Raising a lower bound with T1 and T2 operators, a few at a time: two C–O σ bonds and one lone pair of formic anhydride

Formic anhydride (C₂H₂O₃, SMILES O=COC=O, with its heavy atoms numbered from the left). Bond lengths in Å: C2–O3, O3–C4 1.36. We keep 6 electrons in 5 localized RHF/6-31G orbitals, and freeze the other 32. Filled in the mean field: 1 = σ(C2–O3), 2 = σ(O3–C4), 3 = p(O5). Empty: 4 = σ*(C2–O3), 5 = σ*(O3–C4).

Let a_p and b_p remove an up and a down electron from orbital p, and E_pq = a_p†a_q + b_p†b_q. Then H = Σ h_pq E_pq + ½ Σ (pq|rs) (E_pq E_rs − δ_qr E_ps) is defined by these rounded integrals, with h_pq = h_qp and (pq|rs) = (qp|rs) = (rs|pq). Any others are set to zero. That can drop small repulsion integrals, apart from their mean field, which we add to h. With that and the rounding, this H is only a model of the active space. Energies are in millihartree.
h11 = −3514, h22 = −3651, h33 = −2346, h44 = −2045, h55 = −2306, h12 = −326, h13 = −12, h14 = 391, h15 = −54, h23 = 39, h24 = 29, h25 = −266, h34 = 4, h35 = −98, h45 = 15
(11|11) = 840, (11|22) = 560, (11|33) = 229, (11|44) = 701, (11|55) = 478, (22|22) = 840, (22|33) = 301, (22|44) = 478, (22|55) = 701, (33|33) = 740, (33|44) = 214, (33|55) = 364, (44|44) = 668, (44|55) = 414, (55|55) = 668
(12|12) = 32, (14|14) = 174, (15|15) = 22, (23|23) = 6, (24|24) = 22, (25|25) = 174, (35|35) = 39, (45|45) = 17
(11|12) = 37, (11|14) = −102, (11|15) = −13, (11|23) = 21, (11|24) = −31, (11|25) = 142, (11|34) = −8, (11|35) = 44, (11|45) = 20, (22|12) = 37, (22|13) = 7, (22|14) = −142, (22|15) = 31, (22|23) = 14, (22|24) = 13, (22|25) = 102, (22|34) = −2, (22|35) = 70, (22|45) = 20, (33|12) = 9, (33|13) = 5, (33|14) = −12, (33|15) = 12, (33|23) = −7, (33|25) = −50, (33|34) = 13, (33|35) = −98, (33|45) = −7, (44|12) = 16, (44|13) = −2, (44|14) = −22, (44|15) = −15, (44|23) = 17, (44|24) = −24, (44|25) = 116, (44|34) = −7, (44|35) = 35, (44|45) = 20, (55|12) = 16, (55|13) = 6, (55|14) = −116, (55|15) = 24, (55|24) = 15, (55|25) = 22, (55|35) = 52, (55|45) = 20
(12|13) = 4, (12|14) = −19, (12|15) = 19, (12|23) = 2, (12|24) = −19, (12|25) = 19, (12|34) = −3, (12|35) = 2, (12|45) = −15, (13|14) = −3, (13|15) = 4, (13|24) = −2, (13|45) = −2, (14|23) = −11, (14|24) = −11, (14|25) = −67, (14|34) = −2, (14|35) = −17, (14|45) = −16, (15|23) = −2, (15|24) = −12, (15|25) = −11, (15|34) = −2, (15|35) = 3, (15|45) = −15, (23|25) = 28, (23|45) = 2, (24|34) = 3, (24|45) = 15, (25|35) = 9, (25|45) = 16, (34|35) = −3, (34|45) = 2, (35|45) = 4

E₀ is the lowest energy of this finite-basis H for N↑ = 3 up and N↓ = 3 down electrons. Write u_p = a_p†a_p and d_p = b_p†b_p for the occupations. ⟨H⟩ is linear in the moments, the expectation values of normal-ordered products, which make up the reduced density matrices (RDMs). As H is real, we can take the state to be real, so that a product and its adjoint have the same moment. We also average every state over exchanging up and down, so that ⟨d1⟩ = ⟨u1⟩ and so on. Minimizing ⟨H⟩ over all values of the moments that meet a chosen set of necessary conditions is a semidefinite program, and gives a lower bound (the variational 2-RDM method, or bootstrap).

The N-representability conditions that we impose are:
- Sum rules: ⟨(N↑ − 3)X⟩ = ⟨(N↓ − 3)X⟩ = 0, where X is 1, a_p†a_q or b_p†b_q.
- The square O†O has ⟨O†O⟩ ≥ 0 for every real combination O of the operators in a chosen basis, so that their moment matrix ⟨A†B⟩ is positive semidefinite. It has a block for each way of changing N↑ and N↓, up to exchanging them: a†a (with b†b and 1), a†b, aa, ba, a†a†, a†b†, a and a†. Complete blocks give the P (pair), Q (hole pair) and G (particle–hole) conditions.

For a cubic operator O, the three-body terms cancel in the anticommutator {O†, O} = O†O + OO†, which we take as its square. So ⟨{O†, O}⟩ ≥ 0 is one more condition on the same moments (Erdahl). Cubic operators in the basis get blocks of their own, with entries ⟨{A†, B}⟩. The blocks are a†aa (with b†ba) and b†aa, which if complete give the T2 condition, and aaa and baa, which give T1.

This H is small enough to diagonalize, so we do that first. To make a trial state, we take the main kets of the exact lowest state, and optimize and round their amplitudes. This trial state, which we don't normalize, gives an upper bound. In its kets, pq creates the singlet pair a_p†b_q† + a_q†b_p†, and pp creates a_p†b_p†.
ψ = 1000|11 22 33⟩ − 73|11 33 55⟩ − 72|22 33 44⟩ − 18|11 22 55⟩ + 17|14 25 33⟩ − 11|12 33 44⟩ − 11|12 33 55⟩ − 8|11 33 44⟩ + 8|14 22 35⟩ − 8|22 33 55⟩ + 7|11 23 55⟩ − 6|12 33 45⟩ + 6|33 44 55⟩ − 5|11 25 33⟩ + 4|14 22 33⟩ + 2|11 22 35⟩ + 2|11 22 45⟩ + 2|11 23 44⟩ + 2|11 24 33⟩ − 2|14 22 55⟩ + 2|15 22 34⟩ − |13 22 44⟩ + |13 22 55⟩ + |14 33 55⟩ + |15 33 44⟩ + |22 44 55⟩ − |23 44 55⟩ − |24 33 55⟩ − |25 33 44⟩
Its energy is U ≈ −12350.522, and its correlation energy, counted from its first ket, is 33. The orbitals hold 1.99, 1.99, 2.00, 0.01 and 0.01 electrons. By the gap we mean U minus the lower bound, and by a gain or loss a rise or fall of the lower bound. We also use E₀ to judge our progress and decide when to stop.

We start with every linear and quadratic operator in the basis. The bound is then −12351.262.

At each step we look for single operators or small groups that would rule out the current minimizer, and shortlist them, mainly by cheap estimates that use ψ. We try each candidate by solving again, and keep the one that raises the bound most per operator. Those that we show or work through are picked afterwards: the winner, and a sample that favours large gains and violations. Choices are made before rounding, and ties or very near ties are broken arbitrarily. Gains, losses and computed bounds follow from the rounded gaps, so a very small gain or loss shows as zero. Moments, matrix entries, weights and other diagnostics are each rounded from unrounded values, so they can disagree in the last digits, or show as zero when small. Numbers are computed in floating point unless they are called proved. Proved bounds are rounded outwards, and the windows between them come from the printed numbers, as do percentages. By the minimizer we mean the optimal moments, taken near their analytic centre if they aren't unique.

The dual solution is a certificate: it writes ⟨H⟩ as the bound plus nonnegative terms, such as weighted squares. A term's slack is its value in ψ, so the slacks add up to the gap and show where the bound, or ψ, falls short. In a tight certificate, an operator's square can therefore have a large weight only if the operator nearly annihilates ψ. A certificate's split into squares isn't unique, so squares that we quote in different places can come from different splits.

Step 1. The gap is 0.740. We try 24 candidates, and show 7.
Terms with most slack, taking at most one from each block: the square of u1 + d1 + 0.94 u4 − 1.6 + … with weight 184 has 0.21; the square of a5†b5 + 0.76 a2†b2 − 0.74 a4†b4 − 0.73 a1†b1 + … with weight 116 has 0.06.
Gains from some candidates: a5†a4a1, b1†b2a1 and b5†b1a4 → 0.008; b1†a5a1 and b2†a4a1 → 0.006; b1†a4a2 and b2†a4a1 → 0.018; b2†a4a1 and b4†a5a4 → 0.012; b4†a4a1 and b5†a4a2 → 0.007; b4†a4a2 and b5†a4a1 → 0.002; b5a2a1 and b1a4a1 → 0.006.
A larger group can help where its members can't. So when progress is slow, we may also add many of a block's operators at once, and repeatedly drop those that the certificate needs least. Of the groups along the way that are small enough for one step (never over 14) and keep over 15% of the gain that the pruning starts with, we take the one that gains most per operator. Blocks that are hardly violated or lack fewer than four operators are left out. A dash means that the operators added gain too little to be worth pruning, or that pruning left no such group. In block a†aa the pruning starts from only 64 of the missing operators.
block | lowest eigenvalue if complete | missing operators | gain from all | group left by pruning | its gain | per operator
a†aa | −0.0013 | 175 | 0.716 | u1a2, u3a1, u4a1, a4†a5a1, a5†a4a1, u5a2, d1a1, b1†b4a4, d3a2, b5†b4a1, d5a2, b5†b1a4 | 0.093 | 0.0078
b†aa | −0.00077 | 50 | 0.640 | b1†a5a1, b1†a4a2, b2†a4a1, b2†a5a1, b2†a4a2, b2†a5a2, b4†a5a4, b5†a2a1, b5†a5a4 | 0.246 | 0.027
baa | −0.00073 | 50 | 0.600 | b2a2a1, b5a4a1, b5a5a1, b3a3a2, b4a4a2, b5a5a2, b5a5a3, b1a5a4 | 0.216 | 0.027
We keep b1†a5a1, b1†a4a2, b2†a4a1, b2†a5a1, b2†a4a2, b2†a5a2, b4†a5a4, b5†a2a1 and b5†a5a4.

If a square averages to −v at the minimizer, forcing it up to zero should raise the bound by about kv²/2, where k is its stiffness. A new operator often gains more than that, since it allows other squares too. One extra solve gives the stiffness of every square: 1/k = gᵀ(∇²Φ)⁻¹g, where g is the gradient of that average with respect to the independent moments, and Φ = −μ Σ log det is the interior-point solver's barrier, summed over the blocks and scalar inequalities, at the central path's point with μ = gap/200.

Step 2. The gap is 0.494. We try 31 candidates, and show 11.
The minimizer has ⟨u4d5⟩ = 0.0012 (0.0007 in ψ) and ⟨a2†a3⟩ = −0.00116 (−0.00094 in ψ; coefficient 156 in ⟨H⟩, counting every term with this moment). For A = b2†a4a1, B = b4†a5a4 and C = b3†a4a1,
⟨{A†, A}⟩ = ⟨u2⟩ + ⟨u1u4⟩ − ⟨u1d2⟩ − ⟨u2d4⟩ = 0.000236
⟨{A†, B}⟩ = ⟨a1†b4†b2a5⟩ = 0.000417, ⟨{B†, B}⟩ = ⟨u4⟩ + ⟨u4u5⟩ − ⟨u4d4⟩ − ⟨u4d5⟩ = 0.00075
⟨{A†, C}⟩ = ⟨a2†a3⟩ − ⟨d1a2†a3⟩ − ⟨d4a2†a3⟩ = 0.000038, ⟨{B†, C}⟩ = ⟨a1†b4†b3a5⟩ = 0.000237, ⟨{C†, C}⟩ = ⟨u3⟩ + ⟨u1u4⟩ − ⟨u1d3⟩ − ⟨u3d4⟩ = 0.00025
So O = A − 0.7B + 0.4C has ⟨{O†, O}⟩ = −0.000043, against 0.000075 in ψ.
Adding b3†a4a1 would give the enlarged matrix the lowest eigenvalue −0.000060, whose eigenvector's square has stiffness 1700000, which suggests a gain of 0.003. It gains 0.013.
Other candidates:
add | lowest eigenvector of the enlarged matrix | eigenvalue −v | eigenvector's square in ψ | k | kv²/2 | gain
b1†a2a1 | 0.6 b2†a5a2 − 0.5 b1†a5a1 − 0.3 b1†a2a1 + 0.3 b2†a5a1 + … | −0.000060 | 0.00011 | 1800000 | 0.003 | 0.008
b1†a2a1, b5†a4a1 | 0.6 b5†a4a1 + 0.5 b1†a2a1 + 0.4 b5†a5a4 + 0.3 b1†a5a1 + … | −0.00023 | 0.00013 | 770000 | 0.020 | 0.028
b1†a4a1 | 0.6 b1†a4a1 − 0.5 b2†a4a1 + 0.4 b2†a4a2 − 0.4 b2†a5a2 + … | −0.000056 | 0.000032 | 3600000 | 0.006 | 0.011
b1†a4a3 | 0.8 b1†a5a1 − 0.4 b1†a4a2 − 0.3 b2†a5a2 − 0.2 b1†a4a3 + … | −0.00011 | 0.000043 | 6100000 | 0.037 | 0.036
b2†a5a3 | 0.9 b2†a5a2 + 0.3 b4†a5a4 + 0.2 b2†a4a1 + 0.1 b2†a5a3 + … | −0.000057 | 0.000024 | 16000000 | 0.026 | 0.039
b3†a5a1 | 0.9 b5†a5a4 − 0.3 b2†a5a1 + 0.2 b4†a5a4 − 0.1 b3†a5a1 + … | −0.000061 | 0.000031 | 7100000 | 0.013 | 0.011
b3†a5a2 | 0.6 b2†a5a2 − 0.6 b5†a5a4 + 0.3 b2†a5a1 − 0.3 b3†a5a2 + … | −0.000042 | 0.000035 | 4800000 | 0.004 | 0.011
b4†a2a1 | 0.7 b2†a4a2 − 0.4 b2†a5a2 − 0.4 b2†a5a1 − 0.015 b4†a2a1 + … | −0.000050 | 0.000031 | 6200000 | 0.008 | 0.019
b5†a4a1 | 0.7 b5†a5a4 + 0.4 b5†a4a1 + 0.3 b1†a5a1 − 0.3 b2†a5a1 + … | −0.000066 | 0.00011 | 1300000 | 0.003 | 0.005
b5†a3a2 | 0.9 b2†a5a2 + 0.3 b4†a5a4 + 0.2 b2†a4a1 − 0.007 b5†a3a2 + … | −0.000051 | 0.000019 | 17000000 | 0.022 | 0.036
We keep b2†a5a3, which takes two electrons from p(O5) and σ*(O3–C4) and puts one into σ(O3–C4). Since b2†a5a3 puts an electron into the nearly full σ(O3–C4), and its adjoint puts an electron into the nearly full p(O5), both nearly annihilate ψ, and its square averages to only 0.0055 there. The new certificate has b2†a5a3 in the square of b2†a5a2 + 0.72 b2†a4a1 + 0.25 b2†a5a1 + 0.09 b2†a5a3 + …, with weight 702.

Step 3. The gap is 0.455. We try 31 candidates, and show 9.
Slack in each block or other part of the certificate, leaving out any that rounds to zero: a†a 0.229, a†b 0.048, ba 0.030, a†a† 0.028, a†b† 0.059, b†aa 0.061.
Terms with most slack: the square of a1†a4 + b1†b4 − 0.53 a2†a5 − 0.53 b2†b5 + … with weight 488 has 0.09; the square of b2†a4a1 + 0.91 b2†a5a2 + 0.3 b2†a5a1 − 0.26 b2†a4a2 + … with weight 674 has 0.044.
The minimizer has ⟨u4d5⟩ = 0.0011 (0.0007 in ψ). For A = b5†a5a4, B = b3†a4a3 and C = b2†a5a1,
⟨{A†, A}⟩ = ⟨u5⟩ + ⟨u4u5⟩ − ⟨u4d5⟩ − ⟨u5d5⟩ = 0.000597
⟨{A†, B}⟩ = ⟨a3†b5†b3a5⟩ = 0.000142, ⟨{B†, B}⟩ = ⟨u3⟩ + ⟨u3u4⟩ − ⟨u3d3⟩ − ⟨u3d4⟩ = 0.00022
⟨{A†, C}⟩ = −⟨a1†b5†b2a4⟩ = 0.00246, ⟨{B†, C}⟩ = 0, ⟨{C†, C}⟩ = ⟨u2⟩ + ⟨u1u5⟩ − ⟨u1d2⟩ − ⟨u2d5⟩ = 0.0105
So O = A − 0.5B − 0.23C has ⟨{O†, O}⟩ = −0.000066, against 0.000028 in ψ.
Adding b3†a4a3 would give eigenvalue −0.000067 and stiffness 2600000, so we expect 0.006. It gains 0.009.
Other candidates:
add | eigenvector | −v | in ψ | k | kv²/2 | gain
b1†a2a1, b1†a4a3, b5†a4a1 | 0.5 b1†a5a1 + 0.5 b5†a4a1 + 0.4 b1†a2a1 + 0.3 b5†a5a4 + … | −0.00026 | 0.000092 | 750000 | 0.025 | 0.076
b1†a2a1, b5†a4a1 | 0.5 b5†a4a1 + 0.5 b1†a2a1 + 0.4 b5†a5a4 + 0.3 b1†a5a1 + … | −0.00021 | 0.00012 | 820000 | 0.018 | 0.027
b1†a4a3 | 0.8 b1†a5a1 − 0.4 b1†a4a2 − 0.3 b2†a4a1 − 0.2 b1†a4a3 + … | −0.00013 | 0.000043 | 6000000 | 0.051 | 0.048
b3†a4a1 | 0.6 b2†a4a1 + 0.5 b1†a5a1 + 0.4 b3†a4a1 + 0.2 b2†a5a2 + … | −0.000047 | 0.000058 | 2400000 | 0.003 | 0.012
b3†a5a3 | 0.6 b1†a5a1 + 0.5 b3†a5a3 − 0.4 b2†a5a2 + 0.3 b2†a4a1 + … | −0.000052 | 0.000053 | 740000 | 0.001 | 0.001
b4†a3a1 | 0.8 b1†a5a1 − 0.4 b2†a4a1 − 0.3 b1†a4a2 + 0.01 b4†a3a1 + … | −0.000082 | 0.000046 | 10000000 | 0.034 | 0.035
b4†a4a1 | 0.6 b2†a4a1 + 0.5 b4†a4a1 + 0.4 b1†a5a1 − 0.3 b5†a5a4 + … | −0.00010 | 0.000073 | 900000 | 0.005 | 0.006
b5†a5a2 | 0.6 b5†a5a4 − 0.5 b5†a5a2 + 0.4 b4†a5a4 − 0.3 b1†a5a1 + … | −0.000094 | 0.00013 | 580000 | 0.003 | 0.006
We keep b1†a4a3, which takes two electrons from p(O5) and σ*(C2–O3) and puts one into σ(C2–O3). Since b1†a4a3 puts an electron into the nearly full σ(C2–O3), and its adjoint puts an electron into the nearly full p(O5), both nearly annihilate ψ, and its square averages to only 0.0057 there. The new certificate has b1†a4a3 in the square of b1†a5a1 − 0.92 b2†a4a1 − 0.71 b2†a5a2 − 0.51 b1†a4a2 − 0.19 b1†a4a3 + …, with weight 280, and its cross terms with b1†a4a3 supply 54 of the coefficient 56 of ⟨u4a2†a3⟩ in ⟨H⟩.

Step 4. The gap is 0.407. We try 30 candidates, and show 10.
(a) The minimizer has ⟨u4d5⟩ = 0.0012 (0.0007 in ψ). For A = b5†a5a4, B = b2†a5a1 and C = b3†a5a1,
⟨{A†, A}⟩ = ⟨u5⟩ + ⟨u4u5⟩ − ⟨u4d5⟩ − ⟨u5d5⟩ = 0.000602
⟨{A†, B}⟩ = −⟨a1†b5†b2a4⟩ = 0.00248, ⟨{B†, B}⟩ = ⟨u2⟩ + ⟨u1u5⟩ − ⟨u1d2⟩ − ⟨u2d5⟩ = 0.0105
⟨{A†, C}⟩ = −⟨a1†b5†b3a4⟩ = 0.00089, ⟨{B†, C}⟩ = ⟨a2†a3⟩ − ⟨d1a2†a3⟩ − ⟨d5a2†a3⟩ = 0.0005, ⟨{C†, C}⟩ = ⟨u3⟩ + ⟨u1u5⟩ − ⟨u1d3⟩ − ⟨u3d5⟩ = 0.0061
So O = A − 0.2B − 0.1C has ⟨{O†, O}⟩ = −0.000067, against 0.000045 in ψ.
Adding b3†a5a1 would give eigenvalue −0.000087 and stiffness 8800000, so we expect 0.033. It gains 0.026.
(b) The minimizer has ⟨u4d5⟩ = 0.0012 (0.0007 in ψ). For A = b5†a5a4, B = b5†a5a2, C = b2†a5a1 and D = b2†a4a2,
⟨{A†, A}⟩ = ⟨u5⟩ + ⟨u4u5⟩ − ⟨u4d5⟩ − ⟨u5d5⟩ = 0.000602
⟨{A†, B}⟩ = ⟨u5a2†a4⟩ − ⟨d5a2†a4⟩ = 0.000166, ⟨{B†, B}⟩ = ⟨u5⟩ + ⟨u2u5⟩ − ⟨u2d5⟩ − ⟨u5d5⟩ = 0.00023
⟨{A†, C}⟩ = −⟨a1†b5†b2a4⟩ = 0.002482, ⟨{B†, C}⟩ = −⟨a1†b5†b2a2⟩ = 0.00030, ⟨{C†, C}⟩ = ⟨u2⟩ + ⟨u1u5⟩ − ⟨u1d2⟩ − ⟨u2d5⟩ = 0.01046
⟨{A†, D}⟩ = ⟨a2†b5†b2a5⟩ = 0.000795, ⟨{B†, D}⟩ = −⟨a2†b5†b4a5⟩ = 0.00016, ⟨{C†, D}⟩ = ⟨a1†a5†a4a2⟩ = 0.00352, ⟨{D†, D}⟩ = ⟨u2⟩ + ⟨u2u4⟩ − ⟨u2d2⟩ − ⟨u2d4⟩ = 0.00139
So O = A − 0.4B − 0.3C + 0.3D has ⟨{O†, O}⟩ = −0.000040, against 0.00014 in ψ.
Adding b5†a5a2 would give eigenvalue −0.00011 and stiffness 540000, so we expect 0.003. It gains 0.008.
Gains from other candidates: b1†a5a2 → 0.019; b1†a5a4 → 0.004; b2†a5a4 → 0.010; b4†a3a1 → 0.014; b4†a4a1 → 0.006; b4†a4a2 → 0.011; b5†a3a2 → 0.007; b5†a4a3 → 0.007.
We keep b3†a5a1, which takes two electrons from σ(C2–O3) and σ*(O3–C4) and puts one into p(O5).

Step 5. The gap is 0.381. We try 30 candidates, and show 7.
The minimizer has ⟨u4d5⟩ = 0.0011 (0.0007 in ψ). For A = b5†a5a4, B = b2†a5a1, C = b3†a5a1 and D = b5†a4a3,
⟨{A†, A}⟩ = ⟨u5⟩ + ⟨u4u5⟩ − ⟨u4d5⟩ − ⟨u5d5⟩ = 0.000681
⟨{A†, B}⟩ = −⟨a1†b5†b2a4⟩ = 0.002486, ⟨{B†, B}⟩ = ⟨u2⟩ + ⟨u1u5⟩ − ⟨u1d2⟩ − ⟨u2d5⟩ = 0.01047
⟨{A†, C}⟩ = −⟨a1†b5†b3a4⟩ = 0.00082, ⟨{B†, C}⟩ = ⟨a2†a3⟩ − ⟨d1a2†a3⟩ − ⟨d5a2†a3⟩ = 0.00050, ⟨{C†, C}⟩ = ⟨u3⟩ + ⟨u1u5⟩ − ⟨u1d3⟩ − ⟨u3d5⟩ = 0.0061
⟨{A†, D}⟩ = −⟨u4a3†a5⟩ + ⟨d5a3†a5⟩ = −0.00057, ⟨{B†, D}⟩ = 0, ⟨{C†, D}⟩ = 0, ⟨{D†, D}⟩ = ⟨u5⟩ + ⟨u3u4⟩ − ⟨u3d5⟩ − ⟨u4d5⟩ = 0.0058
So O = A − 0.23B − 0.1C + 0.1D has ⟨{O†, O}⟩ = −0.000045, against 0.000087 in ψ.
Adding b5†a4a3 would give eigenvalue −0.000051 and stiffness 3000000, so we expect 0.004. It gains 0.009.
Other candidates:
add | eigenvector | −v | in ψ | k | kv²/2 | gain
b1†a5a2 | 0.6 b1†a5a1 − 0.5 b5†a5a4 − 0.4 b1†a5a2 − 0.3 b2†a5a2 + … | −0.000052 | 0.000044 | 4700000 | 0.006 | 0.015
b2†a4a3 | 0.7 b2†a5a2 + 0.4 b5†a5a4 + 0.3 b4†a5a4 − 0.1 b2†a4a3 + … | −0.000011 | 0.000021 | 38000000 | 0.002 | 0.004
b3†a4a2 | 0.6 b5†a5a4 + 0.5 b2†a5a2 + 0.4 b2†a4a1 + 0.06 b3†a4a2 + … | −0.000013 | 0.000040 | 58000000 | 0.005 | 0.006
b4†a3a1 | 0.6 b1†a4a3 + 0.4 b4†a5a4 − 0.4 b2†a4a1 + 0.04 b4†a3a1 + … | −0.000089 | 0.00012 | 1700000 | 0.007 | 0.014
b4†a5a1, b5†a4a1 | 0.6 b5†a4a1 + 0.6 b5†a5a4 + 0.2 b1†a5a1 − 0.2 b2†a5a1 + … | −0.00022 | 0.000064 | 730000 | 0.018 | 0.033
b5†a5a2 | 0.6 b5†a5a4 − 0.5 b5†a5a2 + 0.4 b4†a5a4 − 0.3 b1†a5a1 + … | −0.000083 | 0.000090 | 700000 | 0.002 | 0.008
We keep b4†a5a1 and b5†a4a1.

Step 6. The gap is 0.348. We try 30 candidates, and show 10.
The minimizer has ⟨u4d5⟩ = 0.0011 (0.0007 in ψ). For A = b5†a5a4, B = b2†a5a1, C = b3†a5a1 and D = b5†a4a3,
⟨{A†, A}⟩ = ⟨u5⟩ + ⟨u4u5⟩ − ⟨u4d5⟩ − ⟨u5d5⟩ = 0.000680
⟨{A†, B}⟩ = −⟨a1†b5†b2a4⟩ = 0.002471, ⟨{B†, B}⟩ = ⟨u2⟩ + ⟨u1u5⟩ − ⟨u1d2⟩ − ⟨u2d5⟩ = 0.01047
⟨{A†, C}⟩ = −⟨a1†b5†b3a4⟩ = 0.00081, ⟨{B†, C}⟩ = ⟨a2†a3⟩ − ⟨d1a2†a3⟩ − ⟨d5a2†a3⟩ = 0.00047, ⟨{C†, C}⟩ = ⟨u3⟩ + ⟨u1u5⟩ − ⟨u1d3⟩ − ⟨u3d5⟩ = 0.0061
⟨{A†, D}⟩ = −⟨u4a3†a5⟩ + ⟨d5a3†a5⟩ = −0.00054, ⟨{B†, D}⟩ = 0, ⟨{C†, D}⟩ = 0, ⟨{D†, D}⟩ = ⟨u5⟩ + ⟨u3u4⟩ − ⟨u3d5⟩ − ⟨u4d5⟩ = 0.0058
So O = A − 0.23B − 0.1C + 0.1D has ⟨{O†, O}⟩ = −0.000032, against 0.000087 in ψ.
Adding b5†a4a3 would give eigenvalue −0.000044 and stiffness 3500000, so we expect 0.003. It gains 0.010.
Other candidates:
add | eigenvector | −v | in ψ | k | kv²/2 | gain
b1†a4a1 | 0.6 b1†a4a1 + 0.5 b2†a4a2 − 0.4 b2†a4a1 + 0.4 b5†a4a1 + … | −0.000075 | 0.000041 | 3300000 | 0.009 | 0.016
b1†a5a2 | 0.5 b1†a5a1 − 0.5 b5†a5a4 − 0.5 b1†a5a2 − 0.3 b2†a5a2 + … | −0.000054 | 0.000041 | 4600000 | 0.007 | 0.016
b2†a2a1 | 0.8 b2†a5a2 + 0.4 b2†a4a1 + 0.3 b2†a2a1 + 0.2 b5†a5a4 + … | −0.000049 | 0.000043 | 3000000 | 0.004 | 0.011
b2†a5a4 | 0.7 b2†a4a1 − 0.6 b5†a4a1 + 0.3 b5†a5a4 + 0.01 b2†a5a4 + … | −0.000066 | 0.000050 | 6600000 | 0.014 | 0.022
b3†a4a2 | 0.6 b5†a5a4 + 0.5 b2†a5a2 − 0.4 b1†a5a1 + 0.06 b3†a4a2 + … | −0.000012 | 0.000033 | 66000000 | 0.005 | 0.007
b3†a5a2 | 0.6 b3†a5a2 + 0.5 b2†a4a1 + 0.4 b2†a5a2 + 0.4 b1†a5a1 + … | −0.000046 | 0.000043 | 4400000 | 0.005 | 0.009
b3†a5a3 | 0.7 b1†a5a1 + 0.5 b3†a5a3 + 0.3 b2†a4a1 − 0.3 b1†a4a2 + … | −0.000044 | 0.000019 | 600000 | 0.001 | 0.002
b4†a4a2 | 0.6 b2†a5a2 − 0.5 b4†a4a2 − 0.4 b5†a5a4 + 0.2 b2†a5a1 + … | −0.000088 | 0.000044 | 940000 | 0.004 | 0.008
b4†a4a2, b5†a5a2 | 0.5 b5†a5a2 − 0.5 b4†a4a2 + 0.3 b2†a5a2 − 0.3 b5†a5a4 + … | −0.00018 | 0.00010 | 480000 | 0.008 | 0.013
We keep b2†a5a4, which takes two electrons from σ*(C2–O3) and σ*(O3–C4) and puts one into σ(O3–C4).

Step 7. The gap is 0.326. We try 30 candidates, and show 7.
add | eigenvector | −v | in ψ | k | kv²/2 | gain
b2†a2a1 | 0.7 b5†a4a1 + 0.5 b2†a2a1 + 0.3 b2†a5a2 − 0.2 b2†a4a1 + … | −0.00010 | 0.000031 | 3800000 | 0.019 | 0.025
b2†a4a3 | 0.7 b2†a5a2 + 0.5 b2†a4a1 + 0.5 b5†a5a4 − 0.2 b2†a4a3 + … | −0.000024 | 0.000018 | 26000000 | 0.007 | 0.011
b3†a4a1 | 0.5 b1†a5a1 − 0.4 b5†a5a4 + 0.4 b3†a4a1 − 0.3 b4†a5a4 + … | −0.000043 | 0.000060 | 1600000 | 0.001 | 0.007
b3†a4a2 | 0.6 b5†a5a4 + 0.5 b2†a5a2 + 0.4 b2†a4a1 + 0.06 b3†a4a2 + … | −0.000015 | 0.000026 | 47000000 | 0.005 | 0.008
b4†a3a1 | 0.5 b1†a4a3 − 0.4 b1†a5a1 − 0.4 b2†a4a1 + 0.03 b4†a3a1 + … | −0.000049 | 0.000057 | 4500000 | 0.005 | 0.012
b4†a5a2 | 0.6 b5†a5a4 − 0.4 b5†a4a1 + 0.3 b1†a5a1 − 0.3 b4†a5a2 + … | −0.000049 | 0.000082 | 1500000 | 0.002 | 0.005
b5†a5a1 | 0.8 b5†a4a1 − 0.4 b5†a5a1 − 0.3 b4†a5a4 + 0.2 b2†a4a1 + … | −0.00014 | 0.000033 | 2500000 | 0.025 | 0.027
We keep b5†a5a1, which takes two electrons from σ(C2–O3) and σ*(O3–C4) and puts one into σ*(O3–C4). To see why b5†a5a1 and b2†a5a4 go together, note that (b5†a5a1)†|14 25 33⟩ = −(b2†a5a4)†|11 22 33⟩ and (b5†a5a1)†|12 33 45⟩ = (b2†a5a4)†|11 22 33⟩. In ψ, |14 25 33⟩, |12 33 45⟩ and |11 22 33⟩ have amplitudes 17, −6 and 1000, so they cancel in the adjoint of b5†a5a1 + 0.023 b2†a5a4. Its square averages to 0.00068 in ψ, against 0.0012 for b5†a5a1 alone. The new certificate has b5†a5a1 in the square of b5†a4a1 + 0.57 b2†a5a2 − 0.45 b5†a5a1 − 0.28 b4†a5a4 + …, with weight 211.

Step 8. The gap is 0.299. We try 30 candidates, and show 7.
Terms with most slack: the square of a1†a4 + b1†b4 − 0.53 a2†a5 − 0.53 b2†b5 + … with weight 474 has 0.08; the square of b2†a5a2 + 0.93 b2†a4a1 − 0.34 b5†a5a4 + 0.3 b2†a5a1 + … with weight 709 has 0.030; the square of a3†b2 + 0.69 a3†b5 − 0.41 a3†b1 − 0.29 a2†b2 + … with weight 223 has 0.019.
add | eigenvector | −v | in ψ | k | kv²/2 | gain
b1†a4a1 | 0.6 b1†a4a1 + 0.5 b2†a4a2 + 0.4 b5†a4a1 + 0.3 b5†a5a4 + … | −0.000074 | 0.000015 | 3100000 | 0.008 | 0.020
b2†a4a3 | 0.6 b2†a5a2 + 0.6 b5†a5a4 + 0.4 b2†a4a1 − 0.2 b2†a4a3 + … | −0.000024 | 0.000017 | 24000000 | 0.007 | 0.010
b3†a2a1 | 0.7 b5†a5a4 − 0.3 b2†a5a1 − 0.3 b2†a5a2 − 0.2 b3†a2a1 + … | −0.000017 | 0.000024 | 30000000 | 0.004 | 0.008
b3†a5a2, b4†a4a1, b5†a4a2 | 0.4 b5†a5a1 − 0.4 b4†a4a1 − 0.4 b3†a5a2 − 0.4 b2†a4a1 + … | −0.00018 | 0.000050 | 770000 | 0.012 | 0.025
b3†a4a3 | 0.6 b3†a4a3 − 0.5 b5†a5a4 − 0.5 b5†a4a1 + 0.3 b2†a4a1 + … | −0.000065 | 0.000016 | 1500000 | 0.003 | 0.007
b4†a2a1 | 0.8 b2†a4a2 − 0.4 b2†a5a1 − 0.2 b2†a5a2 − 0.019 b4†a2a1 + … | −0.000061 | 0.000020 | 3000000 | 0.006 | 0.019
b4†a4a1 | 0.6 b4†a4a1 + 0.5 b2†a4a1 − 0.4 b4†a5a4 + 0.3 b1†a5a1 + … | −0.00010 | 0.000027 | 1200000 | 0.006 | 0.008
We keep b1†a4a1, which takes two electrons from σ(C2–O3) and σ*(C2–O3) and puts one into σ(C2–O3).

Step 9. The gap is 0.279. We try 30 candidates, and show 6.
Slack by part: a†a 0.143, a†b 0.026, ba 0.014, a†a† 0.019, a†b† 0.023, b†aa 0.054.
add | eigenvector | −v | in ψ | k | kv²/2 | gain
b1†a5a2 | 0.5 b1†a5a2 + 0.4 b2†a4a2 − 0.4 b1†a5a1 + 0.4 b1†a4a1 + … | −0.000058 | 0.000027 | 6700000 | 0.011 | 0.021
b1†a5a4 | 0.7 b1†a5a1 + 0.5 b2†a4a1 − 0.3 b4†a5a4 + 0.005 b1†a5a4 + … | −0.000013 | 0.000031 | 31000000 | 0.003 | 0.004
b3†a4a3 | 0.7 b3†a4a3 − 0.5 b5†a5a4 + 0.3 b2†a4a1 + 0.3 b1†a4a1 + … | −0.000084 | 0.000013 | 1600000 | 0.006 | 0.011
b3†a5a3 | 0.5 b3†a5a3 + 0.5 b2†a4a1 + 0.4 b1†a5a1 − 0.4 b4†a5a4 + … | −0.000037 | 0.000023 | 630000 | <0.001 | 0.002
b4†a4a1 | 0.6 b5†a5a4 − 0.6 b4†a4a1 − 0.4 b2†a4a1 − 0.3 b1†a5a1 + … | −0.000079 | 0.000025 | 1300000 | 0.004 | 0.009
b5†a3a2 | 0.7 b5†a5a4 − 0.5 b2†a5a3 − 0.4 b5†a4a1 − 0.04 b5†a3a2 + … | −0.000034 | 0.000025 | 3600000 | 0.002 | 0.006
We keep b1†a5a2, which takes two electrons from σ(O3–C4) and σ*(O3–C4) and puts one into σ(C2–O3). The new certificate has b1†a5a2 in the square of b1†a5a1 − 0.77 b5†a5a4 − 0.61 b2†a4a2 − 0.49 b1†a5a2 + 0.23 b2†a5a2 + …, with weight 286, and its cross terms with b1†a5a2 supply all of the coefficient 64 of ⟨d5a1†a2⟩ in ⟨H⟩.

Step 10. The gap is 0.258. We try 30 candidates, and show 9.
add | eigenvector | −v | in ψ | k | kv²/2 | gain
b1†a2a1 | 0.6 b1†a2a1 + 0.4 b1†a5a1 + 0.4 b5†a4a1 + 0.3 b2†a4a2 + … | −0.000052 | 0.000056 | 1500000 | 0.002 | 0.005
b1†a5a3 | 0.8 b5†a5a4 + 0.4 b1†a5a2 + 0.2 b1†a5a3 − 0.2 b1†a4a1 + … | −0.000025 | 0.000023 | 4000000 | 0.001 | 0.002
b2†a2a1 | 0.6 b2†a2a1 − 0.6 b2†a4a1 + 0.3 b5†a4a1 + 0.3 b5†a5a1 + … | −0.000068 | 0.000047 | 1800000 | 0.004 | 0.006
b2†a4a3 | 0.6 b2†a5a2 + 0.6 b5†a5a4 + 0.3 b2†a4a1 − 0.2 b2†a4a3 + … | −0.000030 | 0.000018 | 22000000 | 0.010 | 0.011
b3†a4a2 | 0.5 b2†a4a2 + 0.4 b5†a5a4 + 0.4 b1†a4a1 + 0.07 b3†a4a2 + … | −0.000021 | 0.000015 | 32000000 | 0.007 | 0.010
b3†a4a3 | 0.7 b3†a4a3 − 0.4 b5†a5a4 + 0.4 b2†a4a1 − 0.3 b5†a4a1 + … | −0.000083 | 0.000012 | 1800000 | 0.006 | 0.011
b4†a2a1 | 0.7 b1†a4a1 − 0.5 b5†a5a4 − 0.3 b2†a4a2 + 0.022 b4†a2a1 + … | −0.000051 | 0.000020 | 7600000 | 0.010 | 0.015
b4†a4a1 | 0.6 b4†a4a1 − 0.4 b5†a5a4 + 0.4 b5†a4a1 + 0.4 b2†a4a1 + … | −0.000076 | 0.000027 | 1600000 | 0.005 | 0.006
b5†a3a1 | 0.7 b5†a5a4 + 0.4 b2†a5a2 − 0.3 b1†a4a1 − 0.006 b5†a3a1 + … | −0.000027 | 0.000017 | 44000000 | 0.016 | 0.012
We keep b4†a2a1, which takes two electrons from σ(C2–O3) and σ(O3–C4) and puts one into σ*(C2–O3).

Step 11. The gap is 0.243. We try 30 candidates, and show 10.
add | eigenvector | −v | in ψ | k | kv²/2 | gain
b2†a2a1 | 0.6 b2†a2a1 − 0.5 b2†a4a1 − 0.4 b2†a4a2 + 0.3 b5†a5a1 + … | −0.000073 | 0.000044 | 2200000 | 0.006 | 0.007
b2†a3a2 | 0.5 b1†a5a1 − 0.4 b4†a5a4 − 0.3 b1†a4a2 + 0.1 b2†a3a2 + … | −0.000011 | 0.000039 | 11000000 | 0.001 | 0.001
b2†a4a3 | 0.6 b2†a5a2 + 0.5 b5†a5a4 + 0.3 b2†a4a1 − 0.2 b2†a4a3 + … | −0.000031 | 0.000013 | 23000000 | 0.011 | 0.014
b3†a2a1 | 0.7 b5†a5a4 − 0.4 b1†a4a1 + 0.3 b2†a4a2 − 0.2 b3†a2a1 + … | −0.000024 | 0.000032 | 22000000 | 0.006 | 0.009
b3†a4a2 | 0.6 b2†a4a2 + 0.4 b5†a5a4 + 0.3 b2†a5a2 + 0.09 b3†a4a2 + … | −0.000032 | 0.000013 | 25000000 | 0.013 | 0.017
b3†a5a2 | 0.5 b2†a4a1 + 0.5 b3†a5a2 − 0.4 b4†a5a4 − 0.2 b5†a5a1 + … | −0.000038 | 0.000031 | 1900000 | 0.001 | 0.004
b3†a4a3 | 0.6 b3†a4a3 + 0.4 b2†a4a1 − 0.4 b5†a5a4 + 0.3 b1†a4a1 + … | −0.000066 | 0.000012 | 1600000 | 0.003 | 0.007
b4†a4a1 | 0.6 b4†a4a1 − 0.4 b5†a5a4 + 0.4 b2†a4a1 + 0.3 b5†a4a1 + … | −0.000069 | 0.000025 | 2200000 | 0.005 | 0.008
b4†a3a2 | 0.7 b1†a4a1 + 0.5 b1†a5a2 + 0.3 b2†a5a2 + 0.005 b4†a3a2 + … | −0.000012 | 0.000015 | 17000000 | 0.001 | 0.002
b5†a4a3 | 0.8 b5†a5a4 − 0.3 b1†a4a1 + 0.3 b5†a4a1 + 0.09 b5†a4a3 + … | −0.000043 | 0.000046 | 4800000 | 0.004 | 0.009
We keep b3†a4a2, which takes two electrons from σ(O3–C4) and σ*(C2–O3) and puts one into p(O5).

Step 12. The gap is 0.226. We try 30 candidates, and show 9.
add | eigenvector | −v | in ψ | k | kv²/2 | gain
b1†a2a1 | 0.6 b1†a2a1 + 0.5 b1†a5a1 + 0.5 b1†a4a1 + 0.3 b5†a4a1 + … | −0.000043 | 0.000060 | 1500000 | 0.001 | 0.002
b1†a5a4 | 0.6 b4†a5a4 − 0.6 b1†a5a1 − 0.3 b2†a4a1 − 0.006 b1†a5a4 + … | −0.000016 | 0.000039 | 15000000 | 0.002 | 0.003
b2†a2a1 | 0.6 b2†a2a1 − 0.4 b2†a4a2 − 0.4 b2†a4a1 + 0.3 b5†a4a1 + … | −0.000092 | 0.000043 | 2100000 | 0.009 | 0.011
b3†a4a1 | 0.5 b2†a5a2 + 0.5 b2†a4a1 − 0.4 b4†a5a4 + 0.4 b3†a4a1 + … | −0.000021 | 0.000013 | 3200000 | 0.001 | 0.006
b3†a4a3 | 0.7 b3†a4a3 + 0.5 b1†a4a1 − 0.4 b5†a5a4 + 0.2 b2†a4a1 + … | −0.000080 | 0.000012 | 870000 | 0.003 | 0.009
b4†a3a1 | 0.5 b4†a5a4 + 0.5 b1†a4a3 − 0.4 b1†a5a1 + 0.03 b4†a3a1 + … | −0.000057 | 0.000040 | 5300000 | 0.009 | 0.009
b4†a4a1 | 0.7 b4†a4a1 − 0.4 b5†a5a4 + 0.4 b2†a4a1 − 0.3 b4†a5a4 + … | −0.000081 | 0.000028 | 1600000 | 0.005 | 0.011
b4†a4a1, b5†a4a2, b5†a4a3 | 0.6 b5†a5a1 − 0.5 b4†a4a1 − 0.4 b2†a4a1 + 0.2 b1†a4a1 + … | −0.00017 | 0.000046 | 1000000 | 0.014 | 0.029
b5†a4a3 | 0.8 b5†a5a4 + 0.3 b5†a4a1 − 0.3 b1†a4a1 + 0.09 b5†a4a3 + … | −0.000038 | 0.000040 | 5200000 | 0.004 | 0.009
We keep b2†a2a1, which takes two electrons from σ(C2–O3) and σ(O3–C4) and puts one into σ(O3–C4). Note that (b2†a2a1)†|14 25 33⟩ = (b2†a5a4)†|11 22 33⟩. These kets have amplitudes 17 and 1000 in ψ, so they cancel in the adjoint of b2†a2a1 − 0.017 b2†a5a4. Its square averages to 0.00037 in ψ, against 0.00065 for b2†a2a1 alone. The new certificate has b2†a2a1 in the square of b5†a4a1 − 0.61 b2†a4a1 + 0.55 b2†a2a1 + 0.24 b2†a5a2 + …, with weight 164, and its cross terms with b2†a2a1 supply 43 of the coefficient 124 of ⟨d2a1†a5⟩ in ⟨H⟩.

Step 13. The gap is 0.215. We try 30 candidates, and show 9.
Terms with most slack: the square of a1†a4 + b1†b4 − 0.42 a2†a5 + 0.48 + … with weight 506 has 0.07; the square of b2†a5a2 + 0.78 b2†a4a1 − 0.33 b1†a4a1 + 0.29 b2†a5a1 + … with weight 668 has 0.016.
add | eigenvector | −v | in ψ | k | kv²/2 | gain
b2†a3a2 | 0.6 b5†a5a4 + 0.4 b1†a5a1 + 0.4 b2†a2a1 + 0.09 b2†a3a2 + … | −0.0000071 | 0.000028 | 20000000 | 0.001 | 0.001
b3†a4a3 | 0.7 b3†a4a3 + 0.6 b1†a4a1 − 0.3 b5†a5a4 + 0.2 b2†a2a1 + … | −0.000078 | 0.000012 | 710000 | 0.002 | 0.006
b4†a4a1 | 0.7 b4†a4a1 + 0.3 b2†a4a1 − 0.3 b5†a5a4 − 0.2 b1†a4a1 + … | −0.000073 | 0.000028 | 1900000 | 0.005 | 0.009
b4†a3a2 | 0.7 b1†a4a1 − 0.4 b2†a4a2 + 0.3 b1†a5a2 + 0.005 b4†a3a2 + … | −0.000010 | 0.000015 | 31000000 | 0.002 | 0.003
b4†a4a2 | 0.5 b4†a5a4 + 0.5 b4†a4a2 + 0.4 b2†a4a2 + 0.3 b5†a5a4 + … | −0.000051 | 0.000037 | 1500000 | 0.002 | 0.004
b5†a3a2 | 0.4 b2†a5a3 − 0.4 b5†a5a1 + 0.4 b2†a4a2 + 0.03 b5†a3a2 + … | −0.000019 | 0.000034 | 6900000 | 0.001 | 0.003
b5†a4a2 | 0.5 b2†a2a1 + 0.4 b2†a4a1 − 0.4 b4†a5a4 + 0.3 b5†a4a2 + … | −0.000078 | 0.000036 | 2400000 | 0.007 | 0.011
b5†a5a2, b5†a5a3 | 0.6 b5†a5a2 − 0.6 b5†a5a4 + 0.3 b5†a5a3 − 0.2 b2†a4a2 + … | −0.00013 | 0.000024 | 730000 | 0.006 | 0.014
b5†a4a3 | 0.5 b2†a2a1 − 0.5 b5†a5a4 + 0.5 b5†a5a1 − 0.1 b5†a4a3 + … | −0.000051 | 0.000035 | 5800000 | 0.008 | 0.009
We keep b5†a4a2, which takes two electrons from σ(O3–C4) and σ*(C2–O3) and puts one into σ*(O3–C4).

Step 14. The gap is 0.204. We try 30 candidates, and show 8.
add | eigenvector | −v | in ψ | k | kv²/2 | gain
b1†a2a1, b1†a3a1, b3†a4a1 | 0.6 b1†a2a1 + 0.5 b1†a4a1 + 0.3 b3†a4a1 + 0.2 b1†a5a1 + … | −0.00012 | 0.000043 | 580000 | 0.004 | 0.016
b2†a4a3 | 0.6 b2†a5a2 + 0.4 b5†a5a4 − 0.3 b2†a4a3 − 0.3 b5†a4a1 + … | −0.000028 | 0.000019 | 9200000 | 0.004 | 0.007
b3†a3a1 | 0.5 b3†a3a1 − 0.4 b5†a5a4 + 0.4 b5†a5a1 + 0.4 b2†a2a1 + … | −0.000036 | 0.000013 | 3700000 | 0.002 | 0.004
b3†a5a4 | 0.7 b5†a5a4 − 0.4 b5†a5a1 − 0.3 b4†a5a4 − 0.006 b3†a5a4 + … | −0.000022 | 0.000017 | 12000000 | 0.003 | 0.006
b4†a3a1 | 0.6 b4†a5a4 + 0.5 b1†a4a3 − 0.4 b1†a5a1 + 0.03 b4†a3a1 + … | −0.000057 | 0.000038 | 5100000 | 0.008 | 0.009
b4†a4a1 | 0.7 b4†a4a1 + 0.4 b2†a4a1 − 0.3 b5†a5a1 − 0.2 b5†a5a4 + … | −0.000079 | 0.000038 | 1600000 | 0.005 | 0.007
b4†a4a1, b5†a4a3 | 0.6 b4†a4a1 − 0.6 b5†a5a1 + 0.4 b2†a4a1 + 0.2 b5†a4a2 + … | −0.00013 | 0.000042 | 1000000 | 0.008 | 0.015
b5†a3a1 | 0.5 b5†a5a4 − 0.5 b1†a4a1 + 0.5 b2†a5a2 − 0.005 b5†a3a1 + … | −0.000014 | 0.0000080 | 51000000 | 0.005 | 0.008
We keep b4†a3a1, which takes two electrons from σ(C2–O3) and p(O5) and puts one into σ*(C2–O3). Note that b1†a4a3|22 33 44⟩ = b4†a3a1|11 22 33⟩. These kets have amplitudes −72 and 1000 in ψ, so they cancel in b1†a4a3 + 0.072 b4†a3a1. Its square averages to 0.00053 in ψ, against 0.0057 for b1†a4a3 alone.

Step 15. The gap is 0.195. We try 30 candidates, and show 10.
Slack by part: a†a 0.101, a†b 0.018, ba 0.009, a†a† 0.015, a†b† 0.017, b†aa 0.035.
add | eigenvector | −v | in ψ | k | kv²/2 | gain
b1†a2a1 | 0.5 b1†a2a1 − 0.4 b2†a4a2 + 0.3 b1†a4a1 + 0.3 b5†a4a1 + … | −0.000046 | 0.000040 | 1400000 | 0.001 | 0.004
b1†a3a1 | 0.7 b1†a4a1 − 0.4 b2†a2a1 − 0.3 b4†a5a4 + 0.2 b1†a3a1 + … | −0.000033 | 0.000043 | 3800000 | 0.002 | 0.002
b2†a4a3 | 0.4 b2†a5a2 + 0.4 b5†a5a4 + 0.4 b1†a5a2 − 0.3 b2†a4a3 + … | −0.000033 | 0.000017 | 9700000 | 0.005 | 0.009
b3†a3a1 | 0.5 b2†a2a1 + 0.5 b3†a3a1 − 0.4 b2†a4a1 + 0.4 b5†a5a1 + … | −0.000033 | 0.0000084 | 3300000 | 0.002 | 0.003
b3†a4a3 | 0.7 b3†a4a3 − 0.6 b5†a5a4 − 0.2 b1†a5a2 + 0.2 b2†a4a1 + … | −0.000046 | 0.000011 | 3800000 | 0.004 | 0.007
b4†a4a1 | 0.7 b4†a4a1 + 0.5 b2†a4a1 − 0.3 b5†a5a4 − 0.2 b5†a5a1 + … | −0.000070 | 0.000026 | 2100000 | 0.005 | 0.007
b4†a3a2 | 0.5 b1†a4a1 − 0.4 b1†a4a3 + 0.4 b1†a5a2 + 0.009 b4†a3a2 + … | −0.000028 | 0.000017 | 14000000 | 0.005 | 0.007
b4†a5a2 | 0.5 b4†a5a4 − 0.5 b2†a5a2 − 0.3 b2†a4a2 + 0.3 b4†a5a2 + … | −0.000051 | 0.000047 | 1500000 | 0.002 | 0.005
b4†a4a3 | 0.5 b1†a4a1 − 0.5 b4†a5a4 + 0.4 b2†a4a1 + 0.1 b4†a4a3 + … | −0.000012 | 0.000028 | 6200000 | <0.001 | 0.001
b5†a5a2 | 0.6 b5†a5a4 − 0.4 b1†a4a1 − 0.4 b5†a5a2 − 0.3 b5†a4a1 + … | −0.000016 | 0.000033 | 3300000 | <0.001 | 0.002
We keep b2†a4a3, which takes two electrons from p(O5) and σ*(C2–O3) and puts one into σ(O3–C4).

In tables, O combines the new operators, and perhaps some already in the basis, so that its square has a negative average at the minimizer.

Steps 16 to 18, showing only what we keep:
step | gap | add | O | ⟨{O†, O}⟩ | in ψ | gain
16 | 0.186 | b2†a3a1 | (no short one found with round coefficients and a sizeable violation) | – | – | 0.011
17 | 0.175 | b3†a2a1 | (no short one found with round coefficients and a sizeable violation) | – | – | 0.010
18 | 0.165 | b4†a5a2 | (no short one found with round coefficients and a sizeable violation) | – | – | 0.007

Step 19. The gap is 0.158. We try 24 candidates, and show 7.
Terms with most slack: the square of a1†a4 + b1†b4 − 0.47 a2†a5 + 0.66 + … with weight 472 has 0.067; the square of a1†b1† − 0.75 a1†b2† − 0.75 a2†b1† − 0.2 a1†b3† + … with weight 249 has 0.017.
Gains from some candidates: b1†a2a1 → 0.005; b1†a3a1 → 0.001; b1†a5a4 → 0.005; b3†a4a1 → 0.004; b3†a4a3 → 0.004; b5†a3a1 → 0.005; b5†a4a3 → 0.002.
We again add many operators at once and prune them. In block a†aa the pruning starts from only 64 of the missing operators.
block | lowest eigenvalue if complete | missing operators | gain from all | group left by pruning | its gain | per operator
a†aa | −0.00019 | 175 | 0.134 | – | – | –
b†aa | −0.00012 | 23 | 0.058 | b4†a3a2, b5†a3a1 | 0.016 | 0.0080
baa | −0.00012 | 50 | 0.041 | b1a2a1, b2a2a1, b1a3a1, b2a3a1, b5a4a1, b5a5a1, b1a3a2, b2a3a2, b3a3a2, b5a3a2, b4a4a2, b5a5a2, b4a4a3, b5a5a3 | 0.007 | 0.0005
We keep b4†a3a2 and b5†a3a1.

Steps 20 and 21, showing only what we keep:
step | gap | add | O | ⟨{O†, O}⟩ | in ψ | gain
20 | 0.142 | b1†a5a4 | (no short one found with round coefficients and a sizeable violation) | – | – | 0.007
21 | 0.135 | b5†a3a2 | (no short one found with round coefficients and a sizeable violation) | – | – | 0.004

Step 22. The gap is 0.131. We try 19 candidates, and show 5.
Slack by part: a†a 0.068, a†b 0.008, ba 0.003, a†a† 0.003, a†b† 0.015, b†aa 0.034.
Gains from some candidates: b2†a3a2 → 0.003; b3†a4a1 → 0.003; b3†a4a1, b4†a4a1 and b5†a4a3 → 0.008; b4†a4a1 → 0.002; b5†a5a2 → 0.003.
We again add many operators at once and prune them. In block a†aa the pruning starts from only 64 of the missing operators.
block | lowest eigenvalue if complete | missing operators | gain from all | group left by pruning | its gain | per operator
a†aa | −0.00013 | 175 | 0.107 | – | – | –
b†aa | −0.000083 | 19 | 0.031 | b2†a3a2, b3†a5a2 | 0.007 | 0.0035
baa | −0.000071 | 50 | 0.021 | – | – | –
We keep b2†a3a2 and b3†a5a2.

Steps 23 and 24, showing only what we keep:
step | gap | add | O | ⟨{O†, O}⟩ | in ψ | gain
23 | 0.124 | b4†a4a2 | (no short one found with round coefficients and a sizeable violation) | – | – | 0.003
24 | 0.121 | b1†a3a2 | (no short one found with round coefficients and a sizeable violation) | – | – | 0.003

Step 25. The gap is 0.118. We try 16 candidates, and show 6.
Gains from some candidates: b1†a3a1 → 0.002; b3†a4a1 → 0.002; b3†a4a1, b4†a4a1 and b5†a4a3 → 0.005; b3†a5a3 → 0.000; b3†a5a4 → 0.002; b5†a5a2 → 0.001.
We again add many operators at once and prune them. In block a†aa the pruning starts from only 64 of the missing operators.
block | lowest eigenvalue if complete | missing operators | gain from all | group left by pruning | its gain | per operator
a†aa | −0.00010 | 175 | 0.094 | – | – | –
b†aa | −0.000033 | 15 | 0.018 | b1†a3a1, b3†a5a4 | 0.005 | 0.0025
baa | −0.000029 | 50 | 0.011 | – | – | –
We keep b1†a3a1 and b3†a5a4.

Steps 26 to 29, showing only what we keep:
step | gap | add | O | ⟨{O†, O}⟩ | in ψ | gain
26 | 0.113 | b1†a5a3 | (no short one found with round coefficients and a sizeable violation) | – | – | 0.003
27 | 0.110 | b3†a4a1 | (no short one found with round coefficients and a sizeable violation) | – | – | 0.002
28 | 0.108 | b1†a2a1 | (no short one found with round coefficients and a sizeable violation) | – | – | 0.001
29 | 0.107 | b4†a4a1 | (no short one found with round coefficients and a sizeable violation) | – | – | 0.002

At steps 23, 26, 27 and 29 we also tried adding many operators at once and pruning them, but got no better small group. With 41 operators added, the bound is −12350.627 and the gap is 0.105. We stop here, after trying two more steps and undoing them, because they gain little per operator. The first one's best candidate, b3†a4a3, would gain only 0.000. Adding many operators at once and pruning them gives no better small group.

To judge what completing one block would gain, we can add up kv²/2 over the negative eigenvectors that it would have at the last minimizer:
block | lowest eigenvalue | Σ kv²/2 | gain
a†aa | −0.000063 | 0.039 | 0.081
b†aa | −0.000014 | 0.002 | 0.005
aaa | 0 | 0 | 0.000
baa | −0.000013 | 0.003 | 0.004
Completing every cubic block would leave a gap of 0.024.

The sum-of-squares certificate for the conditions that we chose, rounded to rational numbers and verified in exact arithmetic, proves E₀ ≥ −12350.628. These are some of its main squares:
weight | operator | slack
913 | b2†a4a1 + 0.4 b3†a5a2 − 0.17 b5†a4a1 + 0.14 b2†a5a2 + … | 0.003
708 | b2†a5a3 + 0.32 b5†a4a1 − 0.16 b2†a5a2 − 0.16 b1†a5a2 + … | 0.003
666 | b5†a5a4 + 0.44 b2†a4a2 − 0.39 b1†a5a1 + 0.32 b2†a5a2 + … | 0.008
490 | b1†a5a1 − 0.77 b2†a4a2 + 0.49 b2†a5a2 − 0.36 b1†a4a3 + … | 0.004
333 | b1†a4a1 − 0.62 b4†a5a4 + 0.53 b5†a4a1 − 0.4 b2†a4a2 + … | 0.002
322 | b2†a2a1 + 0.32 b4†a5a4 + 0.22 b5†a4a2 + 0.21 b1†a2a1 + … | 0.003

With the trial state, we have proved −12350.628 ≤ E₀ ≤ −12350.522, a window of 0.106, or 0.32% of ψ's correlation energy. Our earlier diagonalization gave E₀ ≈ −12350.545, so the lower bound is off by 0.083 and the upper by 0.023.